A one-dimensional cluster A₂BC with contact forces

The real line holds two bosons A of mass 3, one particle B of mass 1 and a fixed centre C. H = Σpᵢ²/2mᵢ + Σgᵢⱼδ(xᵢ − xⱼ) over six pairs (ħ = 1), where g(AA) = 2, g(AB) = −1, g(AC) = 2 and g(BC) = −1. Is A₂BC stable, and where is the bottom E of its spectrum?

Decimal bounds are rounded outwards (lower ones down, upper ones up). Percentages come from the printed bounds.

A pair of reduced mass μ has the cusp exp(−κ|x|), with κ = −μg: κ(AA) = −2 × 3/2 = −3, κ(AB) = 1 × 3/4 = 3/4, κ(AC) = −2 × 3 = −6 and κ(BC) = 1 × 1 = 1. So AB is bound at −½ × 3/4 × 1 = −3/8 and BC is bound at −½ × 1 × 1 = −1/2.

Share each particle's kinetic energy equally among its attractive pairs (one for A, three for B), which then have reduced masses μ(AB) = 3/2 and μ(BC) = 3. Dropping the AA and AC repulsion leaves E ≥ −Σμg²/2 = −3.

Barta: E is at least the least Hψ/ψ of any positive ψ. The product ψ of the six cusps cancels every δ, and decays in each gap at the rate a = Σκ of the pairs spanning it. With vᵢ = −∂ᵢ ln ψ/mᵢ, the six orderings up to reflection have
ordering | a | v | Hψ/ψ = −Σ½mv²
AABC | −33/4, −21/2, −11 | 11/4, 3/4, 1/2, 0 | −363/32 − 27/32 − 1/8 = −197/16
AACB | −33/4, −21/2, 5/2 | 11/4, 3/4, 0, 5/2 | −363/32 − 27/32 − 25/8 = −245/16
ABAC | −33/4, −29/4, −11 | 11/4, −1, 5/4, 0 | −363/32 − 1/2 − 75/32 = −227/16
ABCA | −33/4, −29/4, −33/4 | 11/4, −1, 0, −11/4 | −363/32 − 1/2 − 363/32 = −371/16
ACAB | −33/4, −29/4, 5/2 | 11/4, 0, −13/4, 5/2 | −363/32 − 507/32 − 25/8 = −485/16
BAAC | 5/2, −29/4, −11 | −5/2, 13/4, 5/4, 0 | −25/8 − 507/32 − 75/32 = −341/16
The least value, in ACAB, proves E ≥ −485/16 = −30.3125. The rate between C and A₂B is −11, so ψ is not normalizable and is no trial state.

The v need not be a gradient. Squaring ∂ᵢ + mᵢvᵢ proves E ≥ −max Σ½mv² whenever the separation speeds of two neighbours, before and after their exchange, add up to at least −2g: −4 for AA, 2 for AB, −4 for AC and 2 for BC. The centre C keeps v = 0. The optimum rounds to this, with v reversed and negated in mirror images.
ordering | v | Σ½mv²
AABC | −0.02, −0.99, −0.26, 0 | 1.50455
AACB | 0.01, 0.01, 0, 1.78 | 1.5845
ABAC | −0.55, −0.53, 0.78, 0 | 1.5068
ABCA | −0.89, −1, 0, 0 | 1.68815
ACAB | 0, 0, −0.53, 1.58 | 1.66955
BAAC | −1.51, 0.52, 0.04, 0 | 1.54805
In ACAB, for instance, AC has 0 − 0.04 = −0.04 with CAAB, CA has −0.53 − 0.01 = −0.54 with AACB and AB has 2.11 − 0.11 = 2 with ACBA. Hence E ≥ −1.68815.

For an upper bound, let the rate in a gap depend freely on the two groups that it separates: a = 0.01 for A–ABC, 1.9 for B–A₂C, 0.61 for C–A₂B, 0.51 for A₂–BC and 1 for AB–AC.
ordering | probability | v | Σ½mv² | contacts Σga
AABC | 0.0302 | −1/300, −1/6, −0.1, 0 | 0.04668 | 0.02 − 0.51 − 0.61 = −1.1
AACB | 0.0097 | −1/300, −1/6, 0, 1.9 | 1.847 | 0.02 + 1.02 − 1.9 = −0.86
ABAC | 0.0154 | −1/300, −0.99, 0.13, 0 | 0.5154 | −0.01 − 1 + 1.22 = 0.21
ABCA | 0.9397 | −1/300, −0.99, 0, 1/300 | 0.4901 | −0.01 − 1 + 0.02 = −0.99
ACAB | 0.0049 | −1/300, 0, −0.3, 1.9 | 1.940 | 0.02 + 2 − 1.9 = 0.12
BAAC | 0.0001 | −1.9, 0.3, 0.13, 0 | 1.965 | −1.9 + 2 + 1.22 = 1.32
The unrounded entries give E ≤ −0.4703, and sums of 3, 8 and 24 such functions, with identical particles told apart and then symmetrized, give −0.5025, −0.5659 and −0.6063 (1.5 s).

Against E ≤ −0.6063, relative gaps are 395% for shared kinetic energy, 4900% for Barta and 177% for the unrounded v, whose bound is −1.6765 (20 ms). Dropping the AA repulsion lowers that to −1.703. Dropping the AC repulsion lowers that to −1.721.

The same bound on the fragments gives thresholds of at least −1.1007 for A + ABC, at least −0.8188 for C + A₂B, −1/2 for A₂ + BC, −3/8 for AB + AC and 0 for B + A₂C. The upper bound is not below the value for A + ABC, so stability is left open.